Handy–Bessis bounds for the well 0.25x⁶ + 0.25x² + x

A particle on the whole line has H = ½p² + V, with V = 0.25x⁶ + 0.25x² + x and ħ = m = 1. Bound the lowest level, E₀.

Bounds, including derived ones, are rounded outwards (lower ones down, upper ones up). Widths come from the printed numbers.

The lowest state has no node, so μₜ = ∫xᵗψ dx are the moments of a positive measure. For a test function h, (H − E)h = R with
  R = −0.5h″ + (0.25x⁶ + 0.25x² + x − E)h.
At E = E₀, ∫Rψ dx = 0. Taking h = xᵗ gives
  0.25μₜ₊₆ + 0.25μₜ₊₂ + μₜ₊₁ − Eμₜ − 0.5t(t − 1)μₜ₋₂ = 0
With μ₀ = 1, in terms of E, μ₁, μ₂, μ₃, μ₄ and μ₅,
  μ₆ = 4E − 4μ₁ − μ₂
  μ₇ = 4Eμ₁ − 4μ₂ − μ₃
  μ₈ = 4 + 4Eμ₂ − 4μ₃ − μ₄
  μ₉ = 12μ₁ + 4Eμ₃ − 4μ₄ − μ₅

Their Hankel matrix must be positive. For instance,
  μ₄μ₆ − μ₅² = 4Eμ₄ − 4μ₁μ₄ − μ₂μ₄ − μ₅² ≥ 0
  μ₆μ₈ − μ₇² = 16E − 16μ₁ − 4μ₂ + 16E²μ₂ − 16Eμ₃ − 4Eμ₄ − 16E²μ₁² + 16Eμ₁μ₂ + 16μ₁μ₃ + 8Eμ₁μ₃ + 4μ₁μ₄ − 16μ₂² − 4Eμ₂² − 4μ₂μ₃ + μ₂μ₄ − μ₃² ≥ 0
Where that fails, some h has R > 0, which the integral above forbids at E₀. At E = −0.2,
  h = x⁴ + 2x³ − 5x² − 5x + 14
  h″ = 12x² + 12x − 10
  R = 0.25x¹⁰ + 0.5x⁹ − 1.25x⁸ − 1.25x⁷ + 3.75x⁶ + 1.5x⁵ + 0.95x⁴ − 5.85x³ − 8.5x² + 7x + 7.8
R is positive, with minimum 0.53 at x ≈ −0.867. As h > 0 too, the local energy E + R/h exceeds E, and E₀ > −0.2 (Barta).
At E = 0.8,
  h = x⁶ + 3x⁵ − 10x⁴ − 20x³ + 50x² + 30x − 72
  h″ = 30x⁴ + 60x³ − 120x² − 120x + 100
  R = 0.25x¹² + 0.75x¹¹ − 2.5x¹⁰ − 5x⁹ + 12.75x⁸ + 9.25x⁷ − 18.3x⁶ − 17.4x⁵ − 14.5x⁴ + 43.5x³ + 32x² − 36x + 7.6
R is positive, with minimum 0.44 at x ≈ 0.366. Here h changes sign at x ≈ −1.49 and 1.45. Kept only where h < 0, so that hR < 0, the test function is a trial state of energy below E, so E₀ < 0.8.
The table has the best bounds found as more moments are used, each with an exactly checked h. Diagonalization guides the search for E. The interval's width is relative to the first excitation energy, E₁ − E₀ ≈ 1.67.

moments up to | matrix size | E₀ | width | seconds
x⁶ | 4 | ≥ −0.59 | — | 0.02
x⁸ | 5 | ≥ −0.59 | — | 0.02
x¹⁰ | 6 | ≥ −0.06 | — | 0.03
x¹² | 7 | [0.22, 0.69] | 0.28 | 0.04
x¹⁴ | 8 | [0.24, 0.389] | 0.089 | 0.04
x¹⁶ | 9 | [0.320, 0.382] | 0.037 | 0.05
x²⁰ | 11 | [0.342, 0.3549] | 0.0077 | 0.08
x²⁴ | 13 | [0.35087, 0.3527] | 0.0011 | 0.1
x²⁸ | 15 | [0.35123, 0.35146] | 1.4×10⁻⁴ | 0.2
x³² | 17 | [0.351330, 0.351365] | 2.1×10⁻⁵ | 0.2
x⁴⁰ | 21 | [0.35135408, 0.35135470] | 3.7×10⁻⁷ | 0.3

Any positive factor may multiply both the measure and the test function, which changes the recursion. With moments up to x¹⁴, and factors scaled to the diagonalized state's size:

factor | E₀ | width
exp(−0.2x²) | [0.29, 0.41] | 0.072
exp(−0.6x²) | [0.332, 0.42] | 0.053
exp(−1.4x²) | [0.304, 0.371] | 0.040
exp(−0.1x⁴) | [0.337, 0.383] | 0.028
exp(−0.3x⁴) | ≤ 0.42 | —
exp(−0.7x⁴) | ≤ 0.51 | —

With the factor exp(−0.1x⁴),
  R = −0.5h″ + 0.4x³h′ + (0.17x⁶ + 0.85x² + x − E)h
  0.17μₜ₊₆ + 0.05(8t + 17)μₜ₊₂ + μₜ₊₁ − Eμₜ − 0.5t(t − 1)μₜ₋₂ = 0
At E = 0.33,
  h = x⁸ + 4x⁷ − 5x⁶ − 40x⁵ + 23x⁴ + 175x³ − 160x² − 313x + 461
  h′ = 8x⁷ + 28x⁶ − 30x⁵ − 200x⁴ + 92x³ + 525x² − 320x − 313
  h″ = 56x⁶ + 168x⁵ − 150x⁴ − 800x³ + 276x² + 1050x − 320
  R = 0.17x¹⁴ + 0.68x¹³ − 0.85x¹² − 6.8x¹¹ + 7.96x¹⁰ + 45.35x⁹ − 39.78x⁸ − 173.53x⁷ + 68.37x⁶ + 310.95x⁵ − 21.59x⁴ − 209x³ − 6.35x² + 39.29x + 7.87
R is positive, with minimum 0.28 at x ≈ −1.33. Also h > 0, so E₀ > 0.33.
At E = 0.4,
  h = x⁸ − 10x⁷ + 60x⁶ + 400x⁵ − 300x⁴ − 2050x³ + 1960x² + 4000x − 5100
  h′ = 8x⁷ − 70x⁶ + 360x⁵ + 2000x⁴ − 1200x³ − 6150x² + 3920x + 4000
  h″ = 56x⁶ − 420x⁵ + 1800x⁴ + 8000x³ − 3600x² − 12300x + 3920
  R = 0.17x¹⁴ − 1.7x¹³ + 10.2x¹² + 68x¹¹ − 46.95x¹⁰ − 384x⁹ + 517.8x⁸ + 1884x⁷ − 1254x⁶ − 4452.5x⁵ + 404x⁴ + 3780x³ + 681x² − 550x + 80
R is positive, with minimum 24 at x ≈ 0.170. Here h changes sign at x ≈ −2.32 and 1.38, so E₀ < 0.4.

moments up to | E₀ with this factor | width | seconds
x⁶ | ≥ −0.30 | — | 0.01
x⁸ | [−0.29, 1.90] | 1.3 | 0.03
x¹⁰ | [0.21, 0.98] | 0.46 | 0.04
x¹² | [0.26, 0.41] | 0.090 | 0.06
x¹⁴ | [0.337, 0.383] | 0.028 | 0.06
x¹⁶ | [0.339, 0.357] | 0.011 | 0.06
x²⁰ | [0.3502, 0.35185] | 9.9×10⁻⁴ | 0.09
x²⁴ | [0.35126, 0.351393] | 8.0×10⁻⁵ | 0.1
x²⁸ | [0.351346, 0.3513579] | 7.1×10⁻⁶ | 0.2
x³² | [0.3513538, 0.35135471] | 5.4×10⁻⁷ | 0.2
x⁴⁰ | [0.35135443, 0.35135445] | 1.2×10⁻⁸ | 0.5

E₀ is concave in the coefficient of x² in V, with slope ⟨x²⟩. The same method gives E₀ ≥ 0.3043114 at 0.15 and E₀ ≥ 0.3963492 at 0.35. The chords to E₀ ≤ 0.35135445 at 0.25 put ⟨x²⟩ in [0.449, 0.471], and diagonalization gives 0.460.

Perturbation theory about the oscillator 0.72x², whose lowest state is exp(−0.6x²), multiplies that state by 1 + h₁ + h₂ + …, with
  h₁ = (−9600x − 869x² − 1250x⁴ − 400x⁶)/11520
Its partial sums, of the terms as rounded, compare with the best bounds on E₀ as follows.

order | energy term | sum | (sum − nearer bound)/(E₁ − E₀)
0 and 1 | 7781/11520 ≈ 0.675 | 0.675 | 0.19
2 | ≈ −1.066 | −0.391 | −0.44
3 | ≈ 8.929 | 8.538 | 4.9
4 | ≈ −180.169 | −171.631 | −100

Let E* be the lowest level for V = 0.25x⁶ + 0.25x² + 0.5x. With test functions exp(−0.1x⁴) h,
  R = −0.5h″ + 0.4x³h′ + (0.17x⁶ + 0.85x² + 0.5x − E)h
  0.17μₜ₊₆ + 0.05(8t + 17)μₜ₊₂ + 0.5μₜ₊₁ − Eμₜ − 0.5t(t − 1)μₜ₋₂ = 0
  μ₆ = (100E − 50μ₁ − 85μ₂)/17
  μ₇ = (100Eμ₁ − 50μ₂ − 125μ₃)/17
  μ₈ = (100 + 100Eμ₂ − 50μ₃ − 165μ₄)/17
At E = 0.36,
  h = x⁴ + x³ − 6x² − 3x + 14
  h′ = 4x³ + 3x² − 12x − 3
  h″ = 12x² + 6x − 12
  R = 0.17x¹⁰ + 0.17x⁹ − 1.02x⁸ − 0.51x⁷ + 4.83x⁶ + 2.55x⁵ − 9.76x⁴ − 7.11x³ + 6.56x² + 5.08x + 0.96
R is positive, with minimum 0.13 at x ≈ −0.321. Also h > 0, so E* > 0.36.
At E = 0.58,
  h = x⁶ + 2x⁵ − 7x⁴ − 11x³ + 29x² + 21x − 54
  h′ = 6x⁵ + 10x⁴ − 28x³ − 33x² + 58x + 21
  h″ = 30x⁴ + 40x³ − 84x² − 66x + 58
  R = 0.17x¹² + 0.34x¹¹ − 1.19x¹⁰ − 1.87x⁹ + 8.18x⁸ + 9.77x⁷ − 25.91x⁶ − 27.21x⁵ + 31.41x⁴ + 27.13x³ − 10.22x² − 6.18x + 2.32
R is positive, with minimum 0.35 at x ≈ 0.363. Here h changes sign at x ≈ −2.11 and 1.58, so E* < 0.58.
Moments up to x⁴⁰ put E* in [0.51253941, 0.51253943], and E* − E₀ in [0.16118496, 0.16118500].